Hydrogen in a spherical cavity: local-energy bounds

In atomic units, H = −½∇² − 1/r acts in the 3D continuum region r < 1.5, with ψ = 0 at r = 1.5. Bound E, the second level with ℓ = 1, from both sides. Levels are counted within that sector.

Bounds, including intermediate ones, are rounded outwards (lower ones down, upper ones up). Gaps and shortfalls come from the printed numbers.

Removing the wall at r = 1.5 lowers every level, to the Coulomb level n = 1 + 2 = 3, so E ≥ −1²/(2·3²) ≥ −0.05556. A share 0.097 of the kinetic energy holds −1/r above its level n = 2, −0.125/0.097. The other 0.903 sees the empty cavity, whose second level exceeds 13.26, so E ≥ 0.903·13.26 − 0.125/0.097 ≥ 10.68. The tangent 1/r ≤ (11/32)/r² + 8/11 turns the empty cavity's Bessel order 3/2 into 5/4. That function's second positive zero exceeds 7.372, so E ≥ 7.372²/4.5 − 8/11 ≥ 11.34.

Put r = 1.5x and write the radial function as r f(x). On 0 < x < 1,
  Hf = [−2x f″ − 8f′ − 6f]/(9x).
The boundary condition is f(1) = 0. Any such f with one simple node and a bounded local energy e = Hf/f is the second eigenfunction of H − e, with eigenvalue 0, so E lies between the extremes of e. The node is put at x = 4/7. For e to stay finite, f needs f′(0) = −(3/4)f(0) (the cusp), f″(1) = −4f′(1) and f″(4/7) = −7f′(4/7).

The simplest choice is f = 1408 − 1056x − 11176x² + 23354x³ − 16401x⁴ + 3871x⁵ = (1 − x)(4 − 7x)(352 + 704x − 1474x² + 553x³). Then e = (57464 − 35396x − 3318x²)/(3168 + 6336x − 13266x² + 4977x³), which is least near x = 0.54 and greatest at x = 0, so 10.66 ≤ E ≤ 653/36.

Degree 7 allows:
  f = (1 − x)(4 − 7x)(64 + 128x − 30x² − 502x³ + 514x⁴ − 147x⁵) = 256 − 192x − 1080x² − 782x³ + 7368x⁴ − 9756x⁵ + 5215x⁶ − 1029x⁷,
  f′ = −192 − 2160x − 2346x² + 29472x³ − 48780x⁴ + 31290x⁵ − 7203x⁶,
  f″ = −2160 − 4692x + 88416x² − 195120x³ + 156450x⁴ − 43218x⁵,
  9x·Hf = 22752x + 34632x² − 407916x³ + 736272x⁴ − 504684x⁵ + 112770x⁶ + 6174x⁷,
  e = (632 + 2700x − 5012x² + 1944x³ + 98x⁴)/(64 + 128x − 30x² − 502x³ + 514x⁴ − 147x⁵).
Expand both polynomials in x^j(1 − x)^(5 − j):
j | numerator | denominator | ratio
0 | 632 | 64 | 9.88
1 | 5860 | 448 | 13.08
2 | 12108 | 1122 | 10.79
3 | 9428 | 816 | 11.55
4 | 2910 | 252 | 11.55
5 | 362 | 27 | 13.41
The denominators are positive, so f has no other zero and e is a weighted mean of the ratios. Rows 0 and 5, rounded outwards, prove 9.87 ≤ E ≤ 13.41.

Degree 8 does better:
  f = (1 − x)(4 − 7x)(288 + 576x − 393x² − 1143x³ + 491x⁴ + 620x⁵ − 322x⁶) = 1152 − 864x − 5892x² + 3783x³ + 11786x⁴ − 10922x⁵ − 4671x⁶ + 7882x⁷ − 2254x⁸,
  f′ = −864 − 11784x + 11349x² + 47144x³ − 54610x⁴ − 28026x⁵ + 55174x⁶ − 18032x⁷,
  f″ = −11784 + 22698x + 141432x² − 218440x³ − 140130x⁴ + 331044x⁵ − 126224x⁶,
  9x·Hf = 123024x − 100836x² − 682714x³ + 803044x⁴ + 570000x⁵ − 1075454x⁶ + 349412x⁷ + 13524x⁸,
  e = (30756 + 59370x − 61234x² − 71530x³ + 52952x⁴ + 1932x⁵)/(2592 + 5184x − 3537x² − 10287x³ + 4419x⁴ + 5580x⁵ − 2898x⁶).
Expand both polynomials in x^j(1 − x)^(6 − j):
j | numerator | denominator | ratio
0 | 30756 | 2592 | 11.866
1 | 243906 | 20736 | 11.762
2 | 696956 | 61263 | 11.376
3 | 892354 | 79245 | 11.261
4 | 525998 | 43056 | 12.217
5 | 129696 | 10881 | 11.919
6 | 12246 | 1053 | 11.630
Rows 3 and 4, rounded outwards, prove 11.260 ≤ E ≤ 12.217. Subdivision sharpens that to 11.528 ≤ E ≤ 11.874, with e least near x = 0.38.

The next level in the sector is Δ ≈ 12.9 higher. Polynomials that share a numerical solution's node, near x = 0.5688, are fitted to flatten e about its energy. Checked exactly, they give:
degree | lower | upper | gap/Δ | seconds
7 | 11.45 | 11.93 | 0.037 | 0.01
9 | 11.668 | 11.690 | 0.0017 | 0.02
11 | 11.67931 | 11.67982 | 4.0e-5 | 0.03
13 | 11.6795684 | 11.6795776 | 7.1e-7 | 0.04

At E ≈ 11.68 the eigenfunction's series begins 1 − 0.75x − 5.03x² + 3.03x³ + 9.12x⁴ − 4.66x⁵, and f/1152 begins 1 − 0.75x − 5.11x² + 3.28x³ + 10.2x⁴ − 9.48x⁵. The printed f of degree 8 has ⟨r⟩ ≈ 0.8027, against 0.8055 for the eigenfunction (both uncertified). Its bounds are 0.027 Δ apart, while its mean energy is only 6.1e-5 Δ below E (from unrounded values). With the node held at 4/7, the fit of degree 13 gives only 11.53 ≤ E ≤ 11.87, a gap of 0.026 Δ. The comparison bounds fall short of the best upper bound by 0.91 Δ (free atom), 0.077 Δ (shared kinetic energy) and 0.026 Δ (inverse-square tangent).

Local-energy bounds on the same level with ∂ψ/∂r = −σψ at r = 1.5:
σ | lower | upper
0 | 6.403 | 6.404
0.7 | 6.907 | 6.908
7 | 9.675 | 9.676
∞ (ψ = 0) | 11.679 | 11.680